Building a superpotential for the Cornell potential for bottom–charm mesons, one function at a time

In the continuum in three dimensions, H = −0.4∇² + V(r), in GeV and GeV⁻¹, for a reduced mass of 1.25, with V(r) = −0.6/r + 0.15r. Bound the lowest level E with ℓ = 2 and with ℓ = 4 by factorizing H. Errors are relative to the kinetic energy.

Bounds are rounded outwards (lower ones down, upper ones up). Errors come from the printed numbers, unless stated otherwise; those marked "under" are worst cases, rounded up.

For ℓ = 2 and any φ(r), let A = d/dr − 3/r + φ. On reduced radial functions H = 0.4A†A + L, where L = V + 0.4(φ′ + 6φ/r − φ²), so E ≥ inf L (Barta), as A†A ≥ 0. If the solution of Au = 0 has a finite norm and energy, it gives the upper bound ⟨L⟩. Maximizing inf L is a convex problem. Of 32 candidate terms, each step adds the one that does best and can be rounded and proved in interval arithmetic, with near ties going to the shorter formula. A few of the others, picked by rank, are compared with it, using unrounded and uncertified optima. The tables give each step's bounds, L at a few radii, and the time to round and prove the lower bound. Errors are measured from the middle of the node count's interval.

1. Alone, √(1 + r) leaves an error of 5.7%. Using a constant instead would make it 3.1 times as large, and using 1/(10 + r) instead would make it 4.5 times as large. With φ = 0.44√(1 + r), L = −0.6/r − 0.07744 + 0.07256r + 1.056√(1 + r)/r + 0.088/√(1 + r) ≥ 0.686, tightest at r ≈ 3.3. Here u = r³ exp(−22(1 + r)^(3/2)/75).
2. Adding r/√(100 + r²) removes 98% of the error. That gain would be 93% as large with r/(4 + r²), 82% with r e^(−0.01r²) and under 1% with 1/r. With φ = 0.278√(1 + r) + 23r/(22√(100 + r²)), L = −0.6/r − 0.0309136 + 0.1190864r + 0.6672√(1 + r)/r + 0.0556/√(1 + r) − 3197r√(1 + r)/(13750√(100 + r²)) + 161/(55√(100 + r²)) − 529r²/(1210(100 + r²)) − 23r²/(55(100 + r²)^(3/2)) ≥ 0.70618, tightest at r ≈ 2.6 and 4.6. Here u = r³ exp(−139(1 + r)^(3/2)/750 − 23√(100 + r²)/22).
3. Adding e^(−0.1r) removes 53% of the error. That gain would be 97% as large with a constant, 41% with r/√(4 + r²) and under 1% with 1/r. With φ = 0.4√(1 + r) + 0.58r/√(100 + r²) − 0.14985e^(−0.1r), φ′ = 0.2/√(1 + r) + 58/(100 + r²)^(3/2) + 0.014985e^(−0.1r) and L ≥ 0.70643, tightest at r ≈ 2.4 and 4.3.
4. Adding 1/(1 + r) removes 98% of the error. That gain would be 99% as large with √r. With φ = 0.575√(1 + r) − 0.0674r/√(100 + r²) − 0.397067e^(−0.1r) + 0.07714/(1 + r), φ′ = 0.2875/√(1 + r) − 6.74/(100 + r²)^(3/2) + 0.0397067e^(−0.1r) − 0.07714/(1 + r)² and L ≥ 0.7066467, tightest at r ≈ 3.0 and 5.2.

A validated node count gives 0.706650144 < E < 0.706650145, with a kinetic energy near 0.360.
step | lower | error | upper | error | L(1) | L(2.4) | L(3.5) | L(4.7) | L(7) | time
1 | 0.686 | 5.7% | 0.7080 | 0.37% | 0.951 | 0.706 | 0.687 | 0.709 | 0.803 | 20 ms
2 | 0.70618 | 0.13% | 0.7066529 | 0.00077% | 0.7249 | 0.70622 | 0.70639 | 0.70619 | 0.71387 | 90 ms
3 | 0.70643 | 0.061% | 0.7066514 | 0.00035% | 0.71040 | 0.70644 | 0.70650 | 0.70650 | 0.71237 | 0.1 s
4 | 0.7066467 | 0.00096% | 0.7066501452 | under 4×10⁻⁷% | 0.7067476 | 0.7066488 | 0.7066482 | 0.7066480 | 0.7067434 | 0.3 s

Refitting without one term multiplies the final unrounded error by 220 (√(1 + r)), 6.7 (r/√(100 + r²)), 110 (e^(−0.1r)) and 65 (1/(1 + r)). At step 4 the dual optimum (uncertified), the lowest-energy distribution that these terms can't rule out, puts probabilities 0.057, 0.658 and 0.285 at r ≈ 1.42, 3.04 and 5.18. Its ⟨r⟩ ≈ 3.56 and ⟨V⟩ ≈ 0.347 compare with the true 3.56 and 0.346.

For ℓ = 4, L = V + 0.4(φ′ + 10φ/r − φ²).

1. Alone, √(1 + r) leaves an error of 4.6%. Using a constant instead would make it 2.8 times as large, and using 1/(20 + r) instead would make it 3.6 times as large. With φ = 0.43√(1 + r), L = −0.6/r − 0.07396 + 0.07604r + 1.72√(1 + r)/r + 0.086/√(1 + r) ≥ 1.063, tightest at r ≈ 5.1. Here u = r⁵ exp(−43(1 + r)^(3/2)/150).
2. Adding r/(400 + r²) removes 98% of the error. That gain would be 99% as large with r e^(−0.0025r²). With φ = 0.211√(1 + r) + 44.19r/(400 + r²), L = −0.6/r − 0.0178084 + 0.1321916r + 0.844√(1 + r)/r + 0.0422/√(1 + r) − 7.459272r√(1 + r)/(400 + r²) + 194.436/(400 + r²) − 816.45444r²/(400 + r²)² ≥ 1.08315, tightest at r ≈ 3.9 and 6.3. Here u = r⁵ (400 + r²)^(−22.095) exp(−211(1 + r)^(3/2)/1500).
3. Adding e^(−0.05r) removes 63% of the error. That gain would be 89% as large with 1/(20 + r). With φ = 0.413√(1 + r) + 19.5r/(400 + r²) − 0.2626e^(−0.05r), φ′ = 0.2065/√(1 + r) − 19.5(20 + r)(r − 20)/(400 + r²)² + 0.01313e^(−0.05r) and L ≥ 1.08341, tightest at r ≈ 4.0 and 6.1.

A validated node count gives 1.083565148 < E < 1.083565149, with a kinetic energy near 0.445.
step | lower | error | upper | error | L(2) | L(3.8) | L(5) | L(6.3) | L(9) | time
1 | 1.063 | 4.6% | 1.0852 | 0.37% | 1.317 | 1.088 | 1.064 | 1.079 | 1.175 | 20 ms
2 | 1.08315 | 0.093% | 1.0835680 | 0.00064% | 1.0992 | 1.08316 | 1.08339 | 1.08317 | 1.09217 | 80 ms
3 | 1.08341 | 0.035% | 1.08356564 | 0.00011% | 1.08798 | 1.08343 | 1.08347 | 1.08343 | 1.08762 | 0.1 s

At step 2 the dual optimum (uncertified), the lowest-energy distribution that these terms can't rule out, puts probabilities 0.51 and 0.49 at r ≈ 3.91 and 6.33. Its ⟨r⟩ ≈ 5.10 and ⟨V⟩ ≈ 0.640 compare with the true 5.09 and 0.639.

These factorizations alone put the excitation energy between 0.37675 and 0.37692.